Moment hierarchy for the mixed-spin (2, 1/2) Heisenberg model on a partly bond-decorated square-octagon lattice, J = (1, 1)

Spins 2 (A sites) and 1/2 (B sites) sit on the infinite square-octagon lattice with an extra site on each bond of one kind. Its 2D cell has six sites (A1 to A4, B1, B2), and B2(−1,0) is B2 shifted by (−1,0) cells. Each cell's eight bonds form two symmetry classes:
class 1, J₁ = 1: A1–A2, A1–A3, A2–A4, A3–A4 (original bonds, making squares)
class 2, J₂ = 1: A1–B1, A2–B2, A3–B2(−1,0), A4–B1(0,1) (making three-site paths)
H = Σ J Sᵢ·Sⱼ counts each bond once, with ħ = 1. Bound the ground-state energy per site, e.

Bounds and proved ranges are rounded outwards (lower ends down, upper ends up). Gaps and percentages come from the printed numbers.

Let c₁, c₂ be the means of ⟨S·S⟩ over each class. Then e = (2/3)c₁ + (2/3)c₂. Squares give a first bound. Their four-spin terms cancel by S×S = iS, and an unbonded pair is given its extreme S·S.
Let S be A1's spin, and L₁ the sum over A2, A3 and L₂ the spin of B1. For U = −5.2 S − 1.9 L₁ − 2L₂ + iS×(0.9 L₁ + L₂) and V = 10.4 + S·(0.9 L₁ + L₂),
  0 ≤ U†·U + V² = 270.4 + 43.61 S·L₁ + 47S·L₂ + 8.47 L₁² + 18.4 L₁·L₂ + 10L₂².
On average S·L₁ = 2c₁, S·L₂ = c₂, L₁² ≤ 20, L₁·L₂ ≤ 2 and L₂² = 0.75, so 87.22 c₁ + 47c₂ ≥ −484.1.
Let S be B1's spin, and L₂ the sum over A1, A4(0,−1). For U = −5S − 0.5 L₂ + iS×L₂ and V = 2.5 + S·L₂,
  0 ≤ U†·U + V² = 25 + 18S·L₂ + L₂².
On average S·L₂ = 2c₂ and L₂² ≤ 20, so 36c₂ ≥ −45.
Multiplying by 0.007644 and 0.008539 and adding gives e ≥ −4.08472 + R, with the remainder R = −0.00005 c₁ − 0.000006 c₂ (rounded away from zero). Since c₁ ≤ 4 and c₂ ≤ 1, R ≥ −0.00021. So e ≥ −4.0850.

Any state bounds e from above. These repeat a unit along the given cell vectors, perhaps with commuting or disjoint gates on top, so that interval arithmetic can evaluate them on the infinite lattice.
optimized unit | repeated by | e ≤
six unentangled spins | (1,0) (0,1) | −3.3333
six spins with 8 commuting gates exp(−iθSᶻSᶻ), one a bond, in local axes | (1,0) (0,1) | −3.7283
one 6-site cluster | (1,0) (0,1) | −3.8375
two 6-site clusters joined by four 2-site gates | (1,1) (1,−1) | −3.9020

The matrix ⟨P†Q⟩ over any list of operators is positive semidefinite in every state. A ground state averaged over symmetries keeps its energy, so entries can be equated under translations and 8 point operations, and many vanish or coincide by spin symmetries and time reversal. Optimizing over the remaining entries, or moments, is a semidefinite program, whose dual certificate is verified in interval arithmetic. Lists are centred on A1 and B1, with 1 included, and reach is the sum of an operator's sites' distances from the centre, in bonds. For example, with A1, A2, B1 as sites 0 to 2, the matrix's real part, summed over components, includes
P \ Q | S₀ | S₁ | S₂ | iS₀×S₁ | iS₀×S₂
S₀ | 6 | c₁ | c₂ | −c₁ | −c₂
S₁ | c₁ | 6 | ⟨S₁·S₂⟩ | c₁ | 0
S₂ | c₂ | ⟨S₁·S₂⟩ | 3/4 | 0 | c₂
iS₀×S₁ | −c₁ | c₁ | 0 | 36 − c₁ − ⟨(S₀·S₁)²⟩ | 6⟨S₁·S₂⟩ − Re⟨(S₀·S₁)(S₀·S₂)⟩
iS₀×S₂ | −c₂ | 0 | c₂ | 6⟨S₁·S₂⟩ − Re⟨(S₀·S₁)(S₀·S₂)⟩ | 3 − (1/2)c₂

rung | operators added (how many at each centre) | moments | e ≥ | relative gap to −3.9020 | uncertified c₁, c₂ | seconds
1 | Sᵢ to reach 1 (4+3) | 5 | −5.4143 | 39% | −6.00, −2.12 | <0.1
2 | Sᵢ to reach 8 (73+71) | 139 | −5.4143 | 39% | −6.00, −2.12 | <0.1
3 | Sᵢ·Sⱼ on bonds to reach 11 (50+50) | 251 | −4.9041 | 26% | −6.00, −1.36 | 0.2
4 | Sᵢ×Sⱼ on bonds to reach 11 (50+50) | 468 | −3.9728 | 1.8% | −4.83, −1.13 | 0.5
5 | rank-2 SᵢSⱼ on bonds to reach 11 (50+50) | 468 | −3.9728 | 1.8% | −4.83, −1.13 | 0.6
6 | products of spins two steps apart to reach 4 (45+39) | 908 | −3.9623 | 1.5% | −4.82, −1.13 | 1
7 | three-spin products to reach 4 (36+20) | 1387 | −3.9496 | 1.2% | −4.81, −1.11 | 3
8 | Sᵢ·Sⱼ on bonds to reach 15 (86+84); Sᵢ×Sⱼ on bonds to reach 15 (86+84); rank-2 SᵢSⱼ on bonds to reach 15 (86+84); products of spins two steps apart to reach 12 (261+255); three-spin products to reach 9 (108+116) | 4471 | −3.9454 | 1.1% | −4.81, −1.11 | 57
Rank 2 is the symmetric traceless part of the tensor product, and pairs two steps apart get all three products. Three-spin products live on connected triples, as Sᵢ(Sⱼ·Sₖ) and Sᵢ·(Sⱼ×Sₖ). The levels of a two-arm star require 2c₁ ≥ −10, but rungs 1, 2 and 3 have −12.00, −12.00 and −12.00. Rung 4 has −9.66.

Starting from rung 7's −3.9496, each group of operators is either dropped or extended by one shell, and the extensions' gains were used to choose rung 8:
operators | e ≥ if dropped | next reach (how many) | moments | e ≥ if extended
Sᵢ | −3.9747 | not run | – | –
Sᵢ·Sⱼ on bonds | −3.9520 | 13 (67+66) | 1462 | −3.9496
Sᵢ×Sⱼ on bonds | −3.9742 | 13 (67+66) | 1537 | −3.9489
rank-2 SᵢSⱼ on bonds | −3.9496 | 13 (67+66) | 1612 | −3.9496
products of spins two steps apart | −3.9555 | 6 (72+75) | 1611 | −3.9490
three-spin products | −3.9623 | 5 (44+28) | 1463 | −3.9495
Dropping Sᵢ costs most, 0.0251 or 53% of that rung's gap. Adding Sᵢ·Sⱼ on bonds gained 0.5102 at first, but only 0.0024 of that is lost by dropping them now.

Rung 8 raises the −4.0850 worked out above to −3.9454, with a separate certificate that isn't printed. So −3.9454 ≤ e ≤ −3.9020, which is 0.5687 to 0.6121 below the unentangled state's −3.3333. Quantum Monte Carlo on 864 sites at temperature 1/20 gives an uncertified −3.9184 ± 0.0009, 62% of the way from the lower bound to the upper. Minimizing and maximizing a mean under rung 7 and e ≤ −3.9020 bounds it too.
symmetry-averaged mean | rung 8, uncertified | best trial state | proved range
c₁ | −4.809 | −4.773 | −4.910 to −4.649
c₂ | −1.109 | −1.080 | −1.204 to −0.943
S·S on A1–A4(0,−1) (2 steps) | 2.459 | not run | 0.964 to 3.470
S·S on A1–B2 (2 steps) | 0.856 | not run | 0.714 to 0.946
S·S on A1–A2(−1,0) (3 steps) | −2.364 | not run | −3.461 to −0.848 (valid, but the solve stopped short)
S·S on A1–B1(0,1) (3 steps) | −0.846 | not run | −1.052 to −0.584
S·S on A1–B2(0,−1) (4 steps) | 0.626 | not run | not run

At other values of J₂, rung 7 and a state with commuting gates, its repeating unit and angles chosen afresh for each row, give these bounds, beside the rung's uncertified means:
J₂ | e ≥ | e ≤ | relative gap | c₁ | c₂ | S·S on A1–A4(0,−1)
0.25 | −3.4323 | −3.1837 | 7.8% | −4.93 | −0.87 | 1.35
0.5 | −3.5922 | −3.3591 | 6.9% | −4.88 | −1.02 | 1.92
0.75 | −3.7672 | −3.5415 | 6.4% | −4.84 | −1.08 | 2.23
1.25 | −4.1368 | −3.9183 | 5.6% | −4.79 | −1.13 | 2.65
1.5 | −4.3274 | −4.1105 | 5.3% | −4.76 | −1.15 | 2.79
2 | −4.7153 | −4.4999 | 4.8% | −4.72 | −1.17 | 3.01